Bose–Hubbard model on the nbo net at fixed chemical potential: moment bootstrap

Each site of the infinite nbo net (the face and edge centres of a cubic lattice, with square-planar bonds) holds any number of bosons, n = b†b. A site has 4 neighbours.
H = −Σ_⟨ij⟩ (b_i†b_j + h.c.) + 3 Σ n_i(n_i − 1) − (15/2) Σ n_i.
Bound e, the lowest energy per site over all particle numbers.

Bounds and proved ranges are rounded outwards (lower ends down, upper ends up). Gaps come from the rounded bounds.

For a first lower bound, dropping (b_i − b_j)†(b_i − b_j) ≥ 0 from every bond leaves 3n(n − 1) − (23/2)n on each site. For n = 0, 1, 2, … this convex function starts 0, −23/2, −17, −33/2, −10, so e ≥ −17.

Trial states give the upper bounds −13.899 from a mean-field product with ⟨n⟩ = 2.24 and |⟨b⟩| = 1.39; −13.950 from a product of clusters of 4 sites.

The bootstrap works with the moments of a large periodic lattice's ground state, which stays a ground state when averaged over the space group, complex conjugation and the global phase. Let 1 be a neighbour of site 0, and average over the choices. Then
e = −(15/2)⟨n⟩ + 3⟨b†²b²⟩ − 4⟨b₀†b₁⟩.
Minimizing this under constraints that the ground state obeys gives a lower bound. For any operators O, the matrix ⟨O†O′⟩ is positive (positivity), and ⟨[H, O]⟩ = 0 (stationarity). As no O can lower the energy, the matrix G(O, O′) = ½⟨O†[H, O′] + O′†[H, O]⟩ is positive too (stability). For example,
G(b, b) = (15/2)⟨n⟩ − 6⟨b†²b²⟩ + 4⟨b₀†b₁⟩
G(b†, b†) = −15/2 + (9/2)⟨n⟩ + 6⟨b†²b²⟩ − 4⟨b₀†b₁⟩
G(n, n) = 4⟨b₀†b₁⟩
G(b², b²) = 9⟨b†²b²⟩ − 12⟨b†³b³⟩ + 8⟨b₀†²b₀b₁⟩
G(b†b², b†b²) = (3/2)⟨b†²b²⟩ − (21/2)⟨b†³b³⟩ − 6⟨b†⁴b⁴⟩ + 8⟨b₀†²b₀b₁⟩ + 4⟨b₀†³b₀²b₁⟩
G(b†², b†²) = −18 + 36⟨n⟩ + 63⟨b†²b²⟩ + 12⟨b†³b³⟩ − 16⟨b₀†b₁⟩ − 8⟨b₀†²b₀b₁⟩
G(b, b†b²) = (3/2)⟨b†²b²⟩ − 6⟨b†³b³⟩ + 4⟨b₀†²b₀b₁⟩

The first rung is positivity for the operators 1, b₀², b₀³, and b, b† and n on site 0 and its 4 neighbours. Later rungs add stationarity and stability, which grow with the moments in use, and these groups of operators with their adjoints (not counting any that the first rung has):
hops (8 operators): b_i†b_j, n_j on bonds at site 0
far (24 operators): b within two steps
two-step (36 operators): b_i†b_k for two-step paths that contain site 0
cubics (42 operators): b_i, n_i b_i, n_i b_j, b_i†b_j² on the hops' bonds
pairs (17 operators): b_i², b_i b_j there
quartics (25 operators): b_i†²b_i², b_i†²b_i b_j, n_i n_j there
integers: ⟨O†(n₀ − m)(n₀ − m − 1)O′⟩ is positive, for m = 0…3 and O of degree 2 or less
Each dual certificate is checked in interval arithmetic. Its residual is controlled by a priori bounds ⟨b†ᵏbᵏ⟩ ≤ 3.0, 5.6, 8.8, 12, … for k = 1, 2, …, which follow from G(bᵏ, bᵏ) ≥ 0.

Each row keeps the earlier constraints. Where there was a choice, the first column shows the gap that each candidate would leave, and the best was taken. Gaps to −13.950 are relative to the size of the best trial state's hopping energy, which is 7.76.
gap if added | added | moments | largest matrix | e ≥ | gap | seconds (other candidates excluded)
– | first rung | 9 | 6 | −17.521 | 46% | 0.03
– | stationarity and stability | 15 | 6 | −17.521 | 46% | 0.03
hops 10%, far 46%, two-step 23%, cubics 17%, pairs 46%, quartics 34%, integers 39% | hops | 52 | 14 | −14.741 | 10% | 0.06
far 10%, two-step 7.3%, cubics 7.2%, pairs 8.0%, quartics 6.5%, integers 10% | quartics | 125 | 39 | −14.454 | 6.5% | 0.1
far 6.5%, two-step 4.5%, cubics 5.7%, pairs 6.5%, integers 6.2% | two-step | 268 | 75 | −14.303 | 4.5% | 0.5
far 4.3%, cubics 4.0%, pairs 4.5%, integers 4.5% | cubics | 392 | 75 | −14.263 | 4.0% | 1
far 3.4%, pairs 4.0%, integers 4.0% | far | 487 | 75 | −14.212 | 3.4% | 2
pairs 3.4%, integers 3.4% | integers | 499 | 75 | −14.212 | 3.4% | 2
– | pairs | 499 | 75 | −14.211 | 3.4% | 2
The last rung has 55 stationarity equations. Its gap is 46%* without stationarity, 7.2%* without quartics, 5.7% without stability, 4.3% without cubics, 4.1% without two-step, 4.0% without hops, 4.0% without far and still 3.4% without integers or without pairs. An asterisk means that the solver stalled short of the optimum, and the entry is the best that was certified with those constraints or some of them.

Some optimal moments of the first and last rungs follow. They are uncertified, and quantities at an optimum use their unrounded values. Extremizing a moment on the last rung, with the energy held below the best trial state's, proves a range for it. A dash marks a first-rung moment that isn't in e.
moment | first rung | last rung | proved range
⟨n⟩ | 2.42 | 2.26 | 2.15 to 2.35
⟨b†²b²⟩ | 3.42 | 3.55 | 3.15 to 3.85
⟨b₀†b₁⟩ | 2.42 | 1.98 | 1.80 to 2.05
⟨n₀n₁⟩ | – | 4.99 | 4.52 to 5.38
⟨b†³b³⟩ | – | 3.51 | 2.83 to 4.00
At the last optimum, G(b, b†b²)² ≤ G(b, b) G(b†b², b†b²) reads 0.733² ≤ 3.55 × 4.67. The density is strictly between 2 and 3, which excludes a Mott insulator of integer filling. In all, −14.211 ≤ e ≤ −13.950. Fitted to the last rung's moments, the operator A ≈ b₀ + 0.58n₀b₀ − 0.56 Σ_j b_j + 0.08n₀ Σ_j b_j − 0.069 Σ_j n_j b_j has ⟨A†A⟩ = 0.013 before rounding, against 2.3 for its first term alone, so its square is a nearly tight constraint.

With stationarity, stability, hops, quartics and two-step added, at other chemical potentials:
coefficient of Σ n | e ≥ | trial state's e | ⟨n⟩
−9/2 | −8.29 | −7.99 | 1.46 to 1.89
−6 | −11.11 | −10.77 | 1.73 to 2.15
−9 | −17.89 | −17.51 | 2.25 to 2.67
−21/2 | −21.87 | −21.45 | 2.51 to 2.93